A strict-correlation bound on the ground state of three electrons hopping on 8 sites of a simple cubic lattice

A finite lattice model has three spin-½ electrons, at most two per site. The sites are A (0,0,0), B (0,0,1), C (0,1,1), D (0,0,2), E (1,0,2), F (0,1,2), G (1,1,2), H (0,0,3). The softened Coulomb pair energy 120/√(r² + 1) is rounded to w = 85, 69, 60, 54, 49, 45, 38 at squared distances r² = 1, 2, 3, 4, 5, 6, 9. A pair on one site has w = 120. A trap 4r² around D gives the rounded site energies v = A 16, B 4, C 8, D 0, E 4, F 4, G 8, H 4. With n_i counting the particles on site i, the Hamiltonian is Ĥ = T + Σ v_i n_i + W, where W is the total repulsion and T hops with amplitude −t = −8 along the bonds AB, BC, BD, CF, DE, DF, DH, EG, FG. E₀ is its lowest eigenvalue.

Bounds are rounded outwards (lower ones down, upper ones up). Gaps come from the printed numbers.

The pair energies are
    A   B   C   D   E   F   G   H
A 120  85  69  54  49  49  45  38
B     120  85  85  69  69  60  54
C         120  69  60  85  69  49
D             120  85  85  69  85
E                 120  69  85  69
F                     120  85  69
G                         120  60
H                             120

Upper bounds. Without hopping, the best configuration (list of occupied sites) is AGH, with repulsion 45 + 38 + 60 = 143 and site energy 28, so E₀ ≤ 171. A trial vector from diagonalizing 224 states of least |S_z| gives E₀ ≤ 155.01, with ⟨n⟩ = A 0.88, B 0.12, C 0.04, D 0.17, E 0.18, F 0.23, G 0.53, H 0.84 (rounding makes them total 2.99). Gaps are relative to the 15.99 that hopping gains.

Lower bounds. For any potential u, Ĥ = (T + Σ (v_i + u_i) n_i) + (W − Σ u_i n_i). The first part describes free fermions, and is at least the sum of its lowest filled levels, which are rounded down here. The second is classical, and is at least its minimum over the 112 configurations.
1. Take u = 0. The filled levels sum to −2·17.19 − 3.44 = −37.82. The classical minimum is 143, at AGH. So E₀ ≥ 105.18 (gap 312%).
2. Take u = −v, which leaves bare hopping. The filled levels sum to −2·20.62 − 10.04 = −51.28. The classical minimum is 143 + 28 = 171, at AGH. So E₀ ≥ 119.72 (gap 221%).
3. Take the mean field of the trial occupations, Σ_{j≠i} w_ij ⟨n_j⟩ + 60⟨n_i⟩, rounded and shifted: u = (0, 54, 42, 63, 47, 47, 27, 16). The filled levels sum to 2·14.38 + 18.32 = 47.08. The classical minimum is 207 − 148 = 59, at BEF. So E₀ ≥ 106.08 (gap 306%).
4. Maximize over u, which is Kohn–Sham theory with the strictly correlated functional, and round: u = (0, 31, 25, 36, 22, 25, 12, 11). The filled levels sum to 2·7.29 + 12.74 = 27.32. The classical minimum is 156 − 36 = 120, at ACH (tied with ADG, AEF, AFH, AGH, BGH and CEH). So E₀ ≥ 147.32 (gap 48%).

Before u is rounded, mixtures of the free ground states and of the classical minima share one density, A 0.78, B 0.22, C 0.08, D 0.32, E 0.33, F 0.32, G 0.59, H 0.36 (uncertified). The determinant of the filled levels is itself a trial state, with energy at most 175.0, which is worse than not hopping at all. The gap of 7.69 has two sources: the trial vector lies 5.06 above step 4's sum of levels and 2.63 above its classical minimum. Eight of the vector's likeliest configurations are
configuration | repulsion W | Σu | W − Σu above its minimum | probability
AGH | 45 + 38 + 60 = 143 | 23 | 0 | 0.386
AFH | 49 + 38 + 69 = 156 | 36 | 0 | 0.165
AEH | 49 + 38 + 69 = 156 | 33 | 3 | 0.117
ADG | 54 + 45 + 69 = 168 | 48 | 0 | 0.064
BGH | 60 + 54 + 60 = 174 | 54 | 0 | 0.057
ADH | 54 + 38 + 85 = 177 | 47 | 10 | 0.037
ACH | 69 + 38 + 49 = 156 | 36 | 0 | 0.026
ADF | 54 + 49 + 85 = 188 | 61 | 7 | 0.024

Changing the hopping, with u optimized anew and each gap relative to that hopping's gain:
t | E₀ ≥, with u = 0 | E₀ ≥, best u | E₀ ≤ | gap
2 | 140.4 | 169.569 | 169.756 | 15%
5 | 123.5 | 161.42 | 164.07 | 38%
8 | 105.1 | 147.32 | 155.01 | 48%
15 | 61.1 | 108.28 | 124.12 | 34%
50 | −162.5 | −108.36 | −85.59 | 8.9%
200 | −1123.4 | −1066.51 | −1042.44 | 2.0%